The transverse-field Ising model on a fan of 5 triangles, at Γ = 1.5

With Pauli matrices on 7 sites, H = C − Γ Σ Xᵢ and C = Σ J ZᵢZⱼ over 11 bonds:
J = 2 on 2–3
J = 1 on 1–7, 3–7, 4–5, 4–7, 5–6
J = −1 on 1–2, 2–7, 3–4, 5–7, 6–7
Bound the lowest energy E₀.

Bounds are rounded outwards (lower ones down, upper ones up), and the values g(b) are rounded down before they are summed. Errors come from the printed bounds.

C is least, −8, in 8 configurations, such as {1,3,4} down, which frustrates 1–2, 5–6. So −8 − 7×1.5 = −18.5 ≤ E₀ ≤ −10.5, the energy with every X = 1. Give each site half of its bonds' energy, of size at most ½Σ|J|. Xᵢ anticommutes with that, so E₀ ≥ −2×√(1.5² + 1²) − 2×√(1.5² + 1.5²) − 2×√(1.5² + 2²) − √(1.5² + 3²) ≥ −16.203. That ignores frustration. Sharing out only 0.75C, and bounding the rest by C's minimum, E₀ ≥ −0.25×8 − 2×√(1.5² + 0.75²) − 2×√(1.5² + 1.125²) − 2×√(1.5² + 1.5²) − √(1.5² + 2.25²) ≥ −16.051.

No off-diagonal element is positive, so E₀ ≥ min Hψ/ψ over configurations, for any ψ > 0 (Barta). Take ψ = r^(C/2) with r = 0.76. If flipping site i raises C by 2bᵢ, then Hψ/ψ = Σ g(bᵢ) with g(b) = −b/2 − 1.5×0.76ᵇ, which is at least −3.29 at b = 6, −2.501 at 4, −2.159 at 3, −1.867 at 2, −1.64 at 1, −1.5 at 0, −1.474 at −1, −1.597 at −2, −1.918 at −3, −2.497 at −4, −4.785 at −6. The worst configuration at each value of C:
C | configurations | down spins of the worst | Hψ/ψ
−8 | 8 | {1,3,4} | g(6) + g(4) + g(3) + g(2) + g(1) + 2g(0) ≥ −14.457
−6 | 4 | {3,4,5} | 2g(4) + 2g(2) + g(1) + g(0) + g(−1) ≥ −13.35
−4 | 14 | {1,2,3,4} | g(4) + g(3) + g(2) + g(1) + 2g(0) + g(−2) ≥ −12.764
−2 | 20 | {3,4,5,6} | 2g(4) + g(1) + 2g(0) + g(−2) + g(−3) ≥ −13.157
0 | 30 | {2,3,4,6} | 2g(3) + 3g(0) + g(−2) + g(−4) ≥ −12.912
2 | 28 | {1,4,5} | 2g(2) + g(0) + 2g(−1) + g(−2) + g(−4) ≥ −12.276
4 | 10 | {2,5,6} | g(2) + g(1) + g(0) + g(−1) + 2g(−2) + g(−6) ≥ −14.46
6 | 12 | {2,3,6} | g(1) + g(0) + 3g(−2) + g(−3) + g(−4) ≥ −12.346
8 | 2 | {2,3,5,6} | 2g(−1) + 3g(−2) + 2g(−4) ≥ −12.733
So Barta's bound is E₀ ≥ −14.46.

The eigenvector certifies −13.24953 ≤ E₀ ≤ −13.24952. It has mean X ≈ 0.73, and weight ≈ 0.57 on the 8 minima of C. Optimized Barta and Rayleigh bounds, with sizes counted after symmetry, and errors from that upper end relative to the 2.74952 that it gains below −10.5:
  log ψ ∝ C (1 parameter): −14.455 (44%) and −13.101 (5.4%)
  a weight per bond (11 parameters): −13.738 (18%) and −13.189 (2.2%)
  + ZᵢZⱼ at distance 2 (21 parameters): −13.465 (7.8%) and −13.2398 (0.35%)
  + any function of each bᵢ (29 parameters): −13.297 (1.7%) and −13.2482 (0.048%)
Minimizing ⟨H⟩ subject only to ⟨O†O⟩ ≥ 0 needs no enumeration. It gives −13.543 (11%; 70 moments) with O spanned by 1 and single Paulis, −13.543 (11%; 147 moments) with bond ZZ too and −13.2515 (0.072%; 749 moments, 0.2 s) with all bond strings.

The two simple lower bounds at other fields, each retuned, with wC shared out among the sites and the rest bounded by C's minimum:
Γ | w | anticommutation ≥ | r | Barta ≥ | E₀ ≤
0.25 | 0.15 | −9.36 | 0.54 | −8.78 | −8.55
1 | 0.5 | −13.37 | 0.704 | −11.92 | −10.96
3 | 1 | −24.49 | 0.8525 | −23.34 | −22.28
10 | 1 | −71.16 | 0.9509 | −70.72 | −70.35